Beyond T2 with three-electron density matrices: ClAlS with Al–Cl at 3.5 Å, (8e, 8o)

The model geometry is linear, with these bond lengths in Å: Al–S 2.00; Al–Cl 2.07. From there Al–Cl is set to 3.5 Å, the pieces moving rigidly. H is the Coulomb Hamiltonian of 8 electrons in the 8 natural orbitals of a ¹A₁ CASSCF/def2-SVP solution, with 19 inner orbitals (11 a₁, 4 b₁, 4 b₂) kept full. This finite model is defined by its integrals in double precision, and its lower bounds say nothing about the continuum.

Orbitals (C2v labels; main atomic weights; outer means beyond the valence shells):
1 (b₁), 2 (b₂): π(Al–S); S 3p 81%, Al 3p 18%
3 (a₁): σ(Al–S); S 3p 59%, Al 3s 27%
4 (a₁): σ(Al–Cl); Cl 3p 61%, Al 3p 20%
5 (a₁): σ*(Al–Cl); Cl 3p 39%, Al 3s 28%, Al 3p 23%
6 (b₁), 7 (b₂): π*(Al–S); Al 3p 61%, S 3p 17%, non-valence 22%
8 (a₁): partly outer σ

The determinant Φ with occupations |22220000⟩ lies at −1098.5158 hartree. E is H's lowest singlet eigenvalue, in millihartree (mEh) from there, and −E will be called the correlation energy. How much of the gap that the two-electron conditions leave do the four three-electron conditions close, and which of them matter?

Energy bounds are rounded outwards (lower ones down, upper ones up). The gaps and percentages that follow come from the printed numbers, except the last sentence's shares, which are rounded to add up to 100%.

⟨H⟩ is linear in the one- and two-electron density matrices (the moments), so its minimum under conditions that every state obeys is a lower bound, here certified in interval arithmetic. The minimizing moments are called the optimum. With annihilators a, occupations n = a†a and their total N, ⟨B†B⟩ ≥ 0 for any linear combination B of monomials aa (D), a†a† (Q) or a†a (G). For aaa (T1) or a†aa (T2), the three-electron terms cancel in ⟨B†B + BB†⟩ ≥ 0. The moments are spin-invariant, and obey the sum rules ⟨X(N − 8)⟩ = ⟨XS_z⟩ = 0 for X = 1 or a†a.

Full CI (492 ¹A₁ functions) gives a state Ψ with the leading weights |22220000⟩ 0.787, |22202000⟩ 0.156, |11220110⟩ 0.0069, |02220200⟩ 0.0047, |20220020⟩ 0.0047, |12120101⟩ 0.0042. Ψ proves E ≤ −122.0928 and is numerically exact, so a lower bound's gap to that is its own slack. With two-electron moments alone:
conditions | E ≥ | gap | gap over −E | seconds
DQG | −133.61 | 11.5172 | 9.4% | 0.5
DQG+T1 | −126.38 | 4.2872 | 3.5% | 1.0
DQG+T1+T2 | −122.510 | 0.4172 | 0.34% | 4.3

T1 and T2 each ask only that a sum of two squares be positive. With three-electron moments as further unknowns, each square can be held positive alone: ⟨B†B⟩ ≥ 0 for B of type aaa (D3) and a†a†a† (Q3), which add up to T1, and a†aa (E3) and a†a†a (F3), which add up to T2. The sum rules, now also with X = a†a†aa, tie the 56 electron triples to the 28 pairs. The unknowns grow from 352 to 4,488, and the new conditions are matrices of these sizes, by spatial symmetry.
operators | a₁ | a₂ | b₁ | b₂
D3, Q3, spin 1/2 | 52 | 32 | 42 | 42
D3, Q3, spin 3/2 | 12 | 16 | 14 | 14
E3, F3, spin 1/2 | 160 | 96 | 128 | 128
E3, F3, spin 3/2 | 64 | 48 | 56 | 56

Each line below adds some of them to DQG+T1+T2. An eigenvalue is the least value of a condition's mean square over B with coefficients of norm 1, and the last column has those below −10⁻⁵ of the conditions left out, at the optimum found. That optimum is uncertified. Its three-electron moments do not enter ⟨H⟩ and need not be unique, so one violated inequality can sometimes be mended at no cost, even where the whole condition cannot.
added | E ≥ | gap over −E | share of the DQG+T1+T2 gap closed | seconds | eigenvalues
D3 and Q3 | −122.510 | 0.34% | 0% | 108 | E3 −0.0059, F3 −0.0060
E3 | −122.2481 | 0.13% | 63% | 117 | D3 −0.00002, Q3 −0.0015, F3 −0.0018
F3 | −122.2449 | 0.12% | 64% | 114 | D3 −0.00053, Q3 −0.00003, E3 −0.00078
E3 and F3 | −122.1413 | 0.040% | 88% | 140 | D3 −0.00002, Q3 −0.00003
all four | −122.1403 | 0.039% | 89% | 135 | –

With D3 and Q3, the optimum violates F3, for example on orbitals 1, 2 [π(Al–S)], 5 [σ*(Al–Cl)] and 6, 7 [π*(Al–S)]. Take B₁ = a†₅↑a†₇↑a₁↓ and B₂ = a†₂↑a†₅↑a₆↓.
rounded mean of | Ψ | optimum
B₁†B₁ = n₁↓(1−n₅↑)(1−n₇↑) = n₁↓ − n₁↓n₅↑ − n₁↓n₇↑ + n₁↓n₅↑n₇↑ | 0.80298 | 0.80182
B₂†B₂ = (1−n₂↑)(1−n₅↑)n₆↓ | 0.00271 | 0.00237
B₁†B₂ = (1−n₅↑)a†₁↓a†₂↑a₇↑a₆↓ | −0.04354 | −0.04533
In the last column the cross term's size exceeds the Cauchy–Schwarz limit √(0.80182×0.00237) = 0.04359. For B = B₁ + 16B₂, ⟨B†B⟩ = 0.80182 + 256×0.00237 − 32×0.04533 = −0.04202, against 0.10346 in Ψ. T2 lets this pass, because the optimum's ⟨BB†⟩ is about 42, which makes up for it. Imposing this 2×2 block alone gains next to nothing.

With E3, the optimum violates F3, for example on orbitals 1, 2 [π(Al–S)], 3 [σ(Al–S)], 4 [σ(Al–Cl)], 5 [σ*(Al–Cl)], 7 [π*(Al–S)] and 8 [partly outer σ]. Take B₁ = a†₅↑a†₅↓a₁↓, B₂ = a†₄↑a†₄↓a₁↓, B₃ = a†₁↑a†₂↑a₇↑ and B₄ = a†₁↑a†₃↑a₈↑.
rounded mean of | Ψ | optimum
B₁†B₁ = n₁↓(1−n₅↑)(1−n₅↓) = n₁↓ − n₁↓n₅↑ − n₁↓n₅↓ + n₁↓n₅↑n₅↓ | 0.80979 | 0.80917
B₂†B₂ = n₁↓(1−n₄↑)(1−n₄↓) | 0.16163 | 0.16162
B₃†B₃ = (1−n₁↑)(1−n₂↑)n₇↑ | 0.00187 | 0.00192
B₄†B₄ = (1−n₁↑)(1−n₃↑)n₈↑ | 0.00140 | 0.00144
B₁†B₂ = n₁↓a†₄↑a†₄↓a₅↓a₅↑ | −0.36057 | −0.36068
B₁†B₃ = a†₁↓a₅↓a₅↑a†₁↑a†₂↑a₇↑ = −a†₁↑a†₁↓a†₂↑a₇↑a₅↓a₅↑ | 0.00075 | 0.00055
B₁†B₄ = a†₁↓a₅↓a₅↑a†₁↑a†₃↑a₈↑ = −a†₁↑a†₁↓a†₃↑a₈↑a₅↓a₅↑ | 0.00007 | 0.00031
B₂†B₃ = a†₁↓a₄↓a₄↑a†₁↑a†₂↑a₇↑ = −a†₁↑a†₁↓a†₂↑a₇↑a₄↓a₄↑ | −0.00033 | 0.00027
B₂†B₄ = a†₁↓a₄↓a₄↑a†₁↑a†₃↑a₈↑ = −a†₁↑a†₁↓a†₃↑a₈↑a₄↓a₄↑ | −0.00003 | −0.00065
B₃†B₄ = −(1−n₁↑)a†₃↑a†₇↑a₈↑a₂↑ | 0.00140 | 0.00142
For B = 3B₁ + 7B₂ − 7B₃ + 8B₄, the last column gives ⟨B†B⟩ = 9×0.80917 + 49×0.16162 + 49×0.00192 + 64×0.00144 − 42×0.36068 − 42×0.00055 + 48×0.00031 − 98×0.00027 − 112×0.00065 − 112×0.00142 = −0.02693, against 0.08931 in Ψ. T2 lets this pass, because the optimum's ⟨BB†⟩ is about 109, which makes up for it. Imposing this 4×4 block alone gains next to nothing.

The optima can be compared with Ψ. In this selection, n with no arrow counts both spins, and S is an orbital's spin.
rounded mean of | Ψ | all four | DQG+T1+T2 | DQG
n₁, n₂ | 1.967 | 1.967 | 1.966 | 1.949
n₃ | 1.956 | 1.956 | 1.955 | 1.948
n₄ | 1.667 | 1.667 | 1.666 | 1.657
n₅ | 0.344 | 0.344 | 0.345 | 0.376
n₆, n₇ | 0.038 | 0.038 | 0.039 | 0.045
n₈ | 0.024 | 0.024 | 0.024 | 0.030
a†₅↑a†₅↓a₄↓a₄↑ | −0.366 | −0.366 | −0.365 | −0.362
a†₆↑a†₆↓a₁↓a₁↑ | −0.077 | −0.077 | −0.078 | −0.086
a†₆↑a†₆↓a₃↓a₃↑ | −0.051 | −0.051 | −0.052 | −0.083
S₁·S₆ | −0.013 | −0.013 | −0.013 | −0.013
S₃·S₈ | −0.007 | −0.007 | −0.007 | −0.006

So −122.1403 ≤ E ≤ −122.0928. The three-electron conditions divide the gap by about 0.4172/0.0475 = 8.8, for 31 times the run time. What is left is the sum of the certificate's squares in Ψ. In the one found, before rounding, E3 holds 49%, F3 holds 48% and the others 3%.